Ground state of 28 particles with the inverse-cube repulsion 1/r³ on a prolate spheroid

28 identical classical particles lie on the spheroid ρ² + (z/2)² = 1 (ρ is the distance from the z axis). Each of the 378 pairs adds v = 1/r³, with r the straight-line distance. Enclose the lowest energy E₀ over all configurations.

Bounds are rounded outwards (lower ones down, upper ones up). Gaps come from the printed bounds.

The tangent in r² at r = 2.88 gives v ≥ 0.10465 − 0.0075706r² (rounded outwards). All points lie in a ball of squared radius 4, so Σ_pairs r² ≤ 3136, and E₀ ≥ 15. A regular 28-gon at ρ = 1 has the distances 0.224, 0.445, 0.661, 0.868, 1.064, 1.247, 1.414, 1.564, 1.693, 1.802, 1.888, 1.95, 1.987, 2. Unrounded, they give v = 89.1, 11.3, 3.47, 1.53, 0.830, 0.516, 0.354, 0.262, 0.206, 0.171, 0.149, 0.135, 0.127, 0.125, so E₀ ≤ 3030.

The best of 600 numerical descents (point group C2), with its particles grouped by place on the meridian, and with distances and energies from the unrounded positions:
particles | ρ | z | azimuths φ (°) | nearest r | Σv within
1 | 0.149 | 1.978 | 139 | 0.81 | 0
4 | 0.6 to 0.71 | 1.41 to 1.6 | 0 78 183 269 | 0.81 to 0.85 | 5.98
4 | 0.88 to 0.92 | 0.79 to 0.96 | 20 130 235 318 | 0.86 to 0.91 | 2.83
3 | 0.96 to 0.98 | 0.35 to 0.53 | 76 183 280 | 0.87 to 0.91 | 0.72
4 | 0.999 | −0.1 to 0.1 | 29 134 232 336 | 0.89 to 0.91 | 2.34
3 | 0.96 to 0.98 | −0.53 to −0.35 | 85 182 289 | 0.87 to 0.91 | 0.72
4 | 0.88 to 0.92 | −0.96 to −0.79 | 48 130 235 345 | 0.86 to 0.91 | 2.83
4 | 0.6 to 0.71 | −1.6 to −1.41 | 5 97 183 287 | 0.81 to 0.85 | 5.98
1 | 0.149 | −1.978 | 227 | 0.81 | 0
Pairs between rows add 125.95. The total, verified and rounded up, gives E₀ ≤ 147.4.

Let K(x, x′) = Σ_m K_m(s, s′) cos m(φ − φ′), s being the place on the meridian. If each K_m is a positive semidefinite form in a few functions of s, then Σ_ij K, with i = j included, is a sum of squares. Subtracting it and sharing the one-body terms among the pairs gives E₀ ≥ 378 min [v − 2K(x, x′) + W(x) + W(x′)] with W = −K(x, x)/27. With functions adapted to the trial configuration above, a semidefinite program picks K at sampled positions, and the minimum is then bounded rigorously on small cells that cover all positions. Its dual, the relaxed optimum, is a pair distribution that no configuration need have. The table gives its (uncertified) particle count and mean z in zones cut midway between the rows above. Gaps are relative to 28a|v′(a)| = 130, with a = 0.865 the median nearest distance.
functions for m = 0, 1, … | relaxed optimum | lower bound | gap | seconds
6 3 2 | 0.76 at 1.91, 4.24 at 1.65, 3.08 at 0.72, 5.63 at 0.53, 0.08 at ≈0, 7.68 at −0.51, 1.52 at −0.78, 4.26 at −1.66, 0.75 at −1.91 | 92.9 | 42% | 4.5
8 6 4 2 | 1.42 at 1.97, 2.7 at 1.41, 5.34 at 0.98, 1.85 at 0.32, 5.16 at 0.01, 2.08 at −0.32, 5.23 at −0.97, 2.78 at −1.4, 1.44 at −1.97 | 125.4 | 17% | 6.1
11 8 7 5 4 2 | 1.07 at 1.96, 3.77 at 1.47, 3.33 at 0.98, 5.09 at 0.41, 1.43 at 0.01, 5.1 at −0.41, 3.37 at −0.98, 3.77 at −1.47, 1.07 at −1.96 | 142.8 | 3.5% | 8.3
13 12 11 10 8 6 5 3 1 | 0.9 at 1.98, 3.99 at 1.51, 4.24 at 0.88, 2.9 at 0.44, 3.98 at ≈0, 2.9 at −0.45, 4.16 at −0.88, 4.03 at −1.51, 0.9 at −1.98 | 145.4 | 1.5% | 19
13 12 12 11 10 8 7 5 3 1 | 0.88 at 1.98, 3.91 at 1.52, 4.06 at 0.92, 3.33 at 0.45, 3.67 at ≈0, 3.28 at −0.45, 4.09 at −0.91, 3.9 at −1.52, 0.88 at −1.98 | 145.5 | 1.5% | 13

Of the best kernel's gap of 1.9 (with shares from unrounded values), 21% is the trial's Σ_ij K, led by m = 3 (6%) and m = 1 (6%). Passing from sampled positions to whole cells loses 36%, and the rest is pairs above the minimum.

The number n of particles with |z| < 2 cos(9π/32) ≈ 1.269 is 18 in the trial and 18.86 in the best kernel's relaxed optimum. Adding up the table's zones by their means would give 18.43, but the cut runs through a zone. Once n is fixed, pairs with two, one or no particles there can have separate minima. For n = 18 a new kernel gives 153 × 0.3847 + 180 × 0.3852 + 45 × 0.3855 ≥ 145.5. One more kernel is made for n = 0 to 17 together and one for n = 19 to 28 together (39 s in all), and each n takes the best bound from any kernel, the earlier ones included:
n | E, at least
0 | 146.7
1 to 2 | 146.6
3 | 146.5
4 | 146.4
5 to 6 | 146.3
7 | 146.2
8 | 146.1
9 to 10 | 146.0
11 | 145.9
12 to 13 | 145.8
14 | 145.7
15 to 16 | 145.6
17 to 28 | 145.5
No value of n is ruled out. In all, 145.5 ≤ E₀ ≤ 147.4, a gap of 1.5% against the tangent's 102%.